Kerr modes with pair creation on an infinite chain with second-neighbour bonds

The a are boson annihilation operators, with no limit on the numbers n = a†a. H is the sum of h over all shifts of the site numbers. Enclose the ground-state energy per site, e₀, for
  (a) h = −2a₁†a₁ + 3a₁†²a₁² − (4a₁a₂ + 2a₁a₃ + 8a₁² + h.c.)
  (b) h = −8a₁†a₁ + a₁†²a₁² − (4a₁a₂ + 4a₁a₃ + 4a₁² + h.c.)
  (c) h = 2a₁†a₁ + a₁†²a₁² − (3a₁a₂ + 6a₁a₃ + 6a₁² + h.c.)
  (d) h = a₁†a₁ + 2a₁†²a₁² − (a₁a₂ + a₁a₃ + 4a₁² + h.c.)

Bounds are rounded outwards (lower ones down, upper ones up). Percentages come from the rounded numbers as printed.

(a) With |A|² = A†A, put each term that changes the n's into a square:
  4|a₁ − a₂†|² = 4 + 4a₁†a₁ + 4a₂†a₂ − (4a₁a₂ + h.c.)
  2|a₁ − a₃†|² = 2 + 2a₁†a₁ + 2a₃†a₃ − (2a₁a₃ + h.c.)
  (8/5)|−5 + a₁²|² = 40 + (8/5)a₁†²a₁² − (8a₁² + h.c.)
Since a†²a² = n(n − 1), what is left, up to shifts, is −46 and a function of each whole number n:
  (7/5)n₁(n₁ − 1) − 14n₁ ≥ −42, at n₁ = 5
The squares are nonnegative, so adding all this gives e₀ ≥ −88.

For an upper bound, take coherent states with α = (2.2) in every cell, which replace each a and a† by its α. Then ⟨h⟩ = −2·4.84 + 3·23.4256 − 8·4.84 − 4·4.84 − 16·4.84 = −74.9232.

Hence −88 ≤ e₀ ≤ −74.9232, a gap of 17% of the trial energy's depth below the vacuum (at 0).

(b) Take
  4|a₁ − a₂†|² = 4 + 4a₁†a₁ + 4a₂†a₂ − (4a₁a₂ + h.c.)
  4|a₁ − a₃†|² = 4 + 4a₁†a₁ + 4a₃†a₃ − (4a₁a₃ + h.c.)
  (1/3)|−12 + a₁²|² = 48 + (1/3)a₁†²a₁² − (4a₁² + h.c.)
What is left, up to shifts, is −56 and
  (2/3)n₁(n₁ − 1) − 24n₁ ≥ −228, at n₁ = 18
So e₀ ≥ −284.

For an upper bound, take coherent states with α = (4) in every cell. Then ⟨h⟩ = −8·16 + 256 − 8·16 − 8·16 − 8·16 = −256.

Hence −284 ≤ e₀ ≤ −256, a gap of 11% of the trial energy's depth below the vacuum (at 0).

(c) Take
  3|a₁ − a₂†|² = 3 + 3a₁†a₁ + 3a₂†a₂ − (3a₁a₂ + h.c.)
  6|a₁ − a₃†|² = 6 + 6a₁†a₁ + 6a₃†a₃ − (6a₁a₃ + h.c.)
  (1/2)|−12 + a₁²|² = 72 + (1/2)a₁†²a₁² − (6a₁² + h.c.)
What is left, up to shifts, is −81 and
  (1/2)n₁(n₁ − 1) − 16n₁ ≥ −136, at n₁ = 16
So e₀ ≥ −217.

For an upper bound, take coherent states with α = (3.8) in every cell. Then ⟨h⟩ = 2·14.44 + 208.5136 − 6·14.44 − 12·14.44 − 12·14.44 = −195.8064.

Hence −217 ≤ e₀ ≤ −195.8064, a gap of 11% of the trial energy's depth below the vacuum (at 0).

(d) Take
  |a₁ − a₂†|² = 1 + a₁†a₁ + a₂†a₂ − (a₁a₂ + h.c.)
  |a₁ − a₃†|² = 1 + a₁†a₁ + a₃†a₃ − (a₁a₃ + h.c.)
  (1/6)|−8 + 3a₁²|² = 32/3 + (3/2)a₁†²a₁² − (4a₁² + h.c.)
What is left, up to shifts, is −38/3 and
  (1/2)n₁(n₁ − 1) − 3n₁ ≥ −6, at n₁ = 3
So e₀ ≥ −56/3 ≥ −18.6667.

For an upper bound, take coherent states with α = (1.6) in every cell. Then ⟨h⟩ = 2.56 + 2·6.5536 − 2·2.56 − 2·2.56 − 8·2.56 = −15.0528.

Hence −18.6667 ≤ e₀ ≤ −15.0528, a gap of 24% of the trial energy's depth below the vacuum (at 0).